Building Bazley's bound for ¹Σg⁺, ³Σu⁺ and ¹Σu⁺ in C₂¹⁰⁺ at R = 0.8 bohr

Two electrons move in the continuum around fixed nuclei: C(1) and C(2) are a distance R apart, where R = 0.8. In atomic units Ĥ = h₁ + h₂ + 1/r₁₂, with h = −∇²/2 − 6/r_C(1) − 6/r_C(2). Energies omit the nuclear repulsion, 36/0.8 = 45. The point group is D∞h, of whose rotations about the z axis only multiples of 45° are used to sort the states. In each of the sectors ¹Σg⁺ (totally symmetric), ³Σu⁺ (transforming like z) and ¹Σu⁺, the levels are E₀ ≤ E₁ ≤ …, with each multiplet counted once. Which configurations carry the lower bound on E₀?

Bounds are rounded outwards (lower ones down, upper ones up). Gaps and percentages come from the printed numbers.

The states of h below −3.85 are counted by the eigenvalues above 1 of its Birman–Schwinger kernel. Expanding that in 1300 Sturmians, with a bound on the rest, shows that eigenvalue number 28 is at most 0.969, so there are only 27: 5×σg + 4×σu + 3×πu + 2×πg + 2×δg + δu + φu. Gaussian orbitals |i⟩ approximate those, and πu + 2×σg + πg + 2×σu more, marked °, allow for correlation. Bounds on their residuals prove h ≥ Σ eᵢ|i⟩⟨i| − 3.85(1 − P), where P projects on all 35. These are the main ones used below, with their radius about the centre of charge and their e:

orbital | √⟨r²⟩ | e
1σg | 0.454 | −26.507
1σu | 0.491 | −24.528
2σg | 0.651 | −10.911
3σg | 1.0 | −9.708
2σu | 1.1 | −8.564
4σg | 1.5 | −5.521
5σg | 1.9 | −5.163
6σg° | 1.1 | −2.342
7σg° | 1.1 | −1.423
6σu° | 0.92 | −0.127

Without repulsion a configuration has its bare energy, the sum of its e. A state with an electron outside P is only known to lie above −26.507 − 3.85 = −30.357, a ceiling on every bound from these orbitals. Bazley's projection restores part of the repulsion: by Cauchy–Schwarz, 1/r₁₂ is at least the operator that is (Q r₁₂ Q)⁻¹ on a set Q of configurations and 0 elsewhere, so that replacement lowers every level. A bound is set either by an eigenvalue of the matrix inside Q or by something left outside. Q starts from the lowest configuration. Each later step adds the lowest one outside if that holds the bound down, and otherwise the one that gains most at that step. The first few give a certificate: with their bare energies D on a diagonal and a rounded matrix M ≥ Q r₁₂ Q, completing squares in D + M⁻¹ − x leaves as many negative ones as there are eigenvalues below x. That is done with the exact M⁻¹ and shown rounded, without terms under 0.0005, and rounding M and x can leave it a little below the table's row for the same configurations. The conclusions use each table's last row, and not these short certificates.

¹Σg⁺ has 7·8/2 (σg⊗σg) + 6·7/2 (σu⊗σu) + 4·5/2 (πu⊗πu) + 3·4/2 (πg⊗πg) + 2·3/2 (δg⊗δg) + 1·2/2 (δu⊗δu) + 1·2/2 (φu⊗φu) = 70 configurations. From above, 128 correlated Gaussians give −50.8600, which leaves 2.1540 to recover from bare (1σg)².

added to Q | its bare energy | bound set by | E₀ ≥ | recovered
(1σg)² | −26.507 − 26.507 = −53.014 | Q's matrix | −51.273 | 80.8%
(1σu)² | −24.528 − 24.528 = −49.056 | Q's matrix | −51.110 | 88.4%
1σg 3σg | −26.507 − 9.708 = −36.215 | Q's matrix | −51.076 | 90.0%
1σg 7σg° | −26.507 − 1.423 = −27.930 | Q's matrix | −51.055 | 90.9%
1σg 5σg | −26.507 − 5.163 = −31.670 | Q's matrix | −51.036 | 91.8%
1σu 6σu° | −24.528 − 0.127 = −24.655 | Q's matrix | −51.024 | 92.4%
1σu 2σu | −24.528 − 8.564 = −33.092 | Q's matrix | −51.014 | 92.9%
all 70 |  | Q's matrix | −50.946 | 96.0%

For the first three, with x = −51.079:

rows of M | rows of M⁻¹, to four decimals | diagonal of D + M⁻¹ − x
0.575  −0.233  −0.108 | 2.0961  0.7893  0.1976 | 0.1611
−0.233  0.611  0.031 | 0.7893  1.9364  0.0247 | 3.9594
−0.108  0.031  1.022 | 0.1976  0.0247  0.9986 | 15.8626

The quadratic form is about 15.863(v₃ + 0.012v₁ + 0.002v₂)² + 3.959(v₂ + 0.199v₁)² + 0.0014v₁². Outside Q nothing is below 1σg 2σg at −37.418, so E₀ ≥ −51.079, against the table's −51.076.

³Σu⁺ has 7·6 (σg⊗σu) + 4·3 (πu⊗πg) + 2·1 (δg⊗δu) = 56 configurations. From above, 128 correlated Gaussians give −49.7273, which leaves 1.3077 to recover from bare 1σg 1σu.

added to Q | its bare energy | bound set by | E₀ ≥ | recovered
1σg 1σu | −26.507 − 24.528 = −51.035 | Q's matrix | −49.826 | 92.5%
1σu 2σg | −24.528 − 10.911 = −35.439 | Q's matrix | −49.799 | 94.5%
1σu 3σg | −24.528 − 9.708 = −34.236 | Q's matrix | −49.786 | 95.5%
1σu 6σg° | −24.528 − 2.342 = −26.870 | Q's matrix | −49.779 | 96.0%
1σu 4σg | −24.528 − 5.521 = −30.049 | Q's matrix | −49.772 | 96.6%
1σu 5σg | −24.528 − 5.163 = −29.691 | Q's matrix | −49.767 | 97.0%
1σg 2σu | −26.507 − 8.564 = −35.071 | Q's matrix | −49.761 | 97.4%
all 56 |  | Q's matrix | −49.740 | 99.0%

For the first three, with x = −49.789:

rows of M | rows of M⁻¹, to four decimals | diagonal of D + M⁻¹ − x
0.828  −0.124  −0.095 | 1.2505  0.1971  0.1153 | 0.0045
−0.124  0.793  −0.011 | 0.1971  1.2923  0.0314 | 15.6423
−0.095  −0.011  1.049 | 0.1153  0.0314  0.9641 | 16.5171

The quadratic form is about 16.517(v₃ + 0.007v₁ + 0.002v₂)² + 15.642(v₂ + 0.013v₁)² + 0.0012v₁². Outside Q nothing is below 1σg 2σu at −35.071, so E₀ ≥ −49.789, against the table's −49.786.

¹Σu⁺ has 7·6 (σg⊗σu) + 4·3 (πu⊗πg) + 2·1 (δg⊗δu) = 56 configurations. From above, 128 correlated Gaussians give −47.4078, which leaves 3.6272 to recover from bare 1σg 1σu.

added to Q | its bare energy | bound set by | E₀ ≥ | recovered
1σg 1σu | −26.507 − 24.528 = −51.035 | Q's matrix | −48.267 | 76.3%
1σu 2σg | −24.528 − 10.911 = −35.439 | Q's matrix | −48.197 | 78.2%
1σg 2σu | −26.507 − 8.564 = −35.071 | Q's matrix | −48.165 | 79.1%
1σg 6σu° | −26.507 − 0.127 = −26.634 | Q's matrix | −48.134 | 80.0%
1σu 7σg° | −24.528 − 1.423 = −25.951 | Q's matrix | −48.099 | 80.9%
1σu 3σg | −24.528 − 9.708 = −34.236 | Q's matrix | −48.055 | 82.2%
1σu 4σg | −24.528 − 5.521 = −30.049 | Q's matrix | −48.022 | 83.1%
all 56 |  | Q's matrix | −47.762 | 90.2%

For the first three, with x = −48.172:

rows of M | rows of M⁻¹, to four decimals | diagonal of D + M⁻¹ − x
0.362  −0.083  0.076 | 2.8732  0.3249  −0.1726 | 0.0102
−0.083  0.693  −0.077 | 0.3249  1.4909  0.0804 | 14.2239
0.076  −0.077  1.120 | −0.1726  0.0804  0.9101 | 14.0111

The quadratic form is about 14.224(v₂ + 0.023v₁ + 0.006v₃)² + 14.011(v₃ − 0.012v₁)² + 0.0006v₁². Outside Q nothing is below 1σu 3σg at −34.236, so E₀ ≥ −48.172, against the table's −48.165.

Taking out of the full Q every configuration with an orbital of one symmetry lowers the bounds by:

orbitals | ¹Σg⁺ | ³Σu⁺ | ¹Σu⁺
σg | 2.068 (to bare (1σg)²) | 1.295 (to bare 1σg 1σu) | 3.273 (to bare 1σg 1σu)
σu | 0.206 | 1.295 (to bare 1σg 1σu) | 3.273 (to bare 1σg 1σu)
πu | 0.028 | 0.004 | 0.070
πg | 0.009 | 0.004 | 0.070
δg | under 0.001 | under 0.001 | under 0.001
δu | under 0.001 | under 0.001 | under 0.001
φu | under 0.001 | unused | unused

The full bounds took 31 s. In the vector that attains each (uncertified), the slack comes from the projected repulsion and from replacing h by e. Those two parts reach from the unrounded bound up to that vector's own true energy, and so need not add up to the gap to the Gaussians' upper bound. That gap is also given relative to the ionization energy (the ion's ground energy, from a separate trial function, less this level's upper bound: −26.505 + 50.860 = 24.355 for ¹Σg⁺, −26.505 + 49.727 = 23.222 for ³Σu⁺, −26.505 + 47.407 = 20.902 for ¹Σu⁺).

sector | leading weights | true − projected repulsion | ⟨h₁ + h₂⟩ − bare | gap
¹Σg⁺ | (1σg)² 0.946, (1σu)² 0.053, 1σg 3σg 0.00037 | 1.9313 − 1.8412 = 0.0901 | 0.0056 | 0.0860 (0.35%)
³Σu⁺ | 1σg 1σu 0.999, 1σu 2σg 0.00021 | 1.2965 − 1.2883 = 0.0082 | 0.0046 | 0.0127 (0.055%)
¹Σu⁺ | 1σg 1σu 0.996, 1σu 2σg 0.0011, 1σg 2σu 0.00083 | 3.5612 − 3.1984 = 0.3628 | 0.0149 | 0.3542 (1.7%)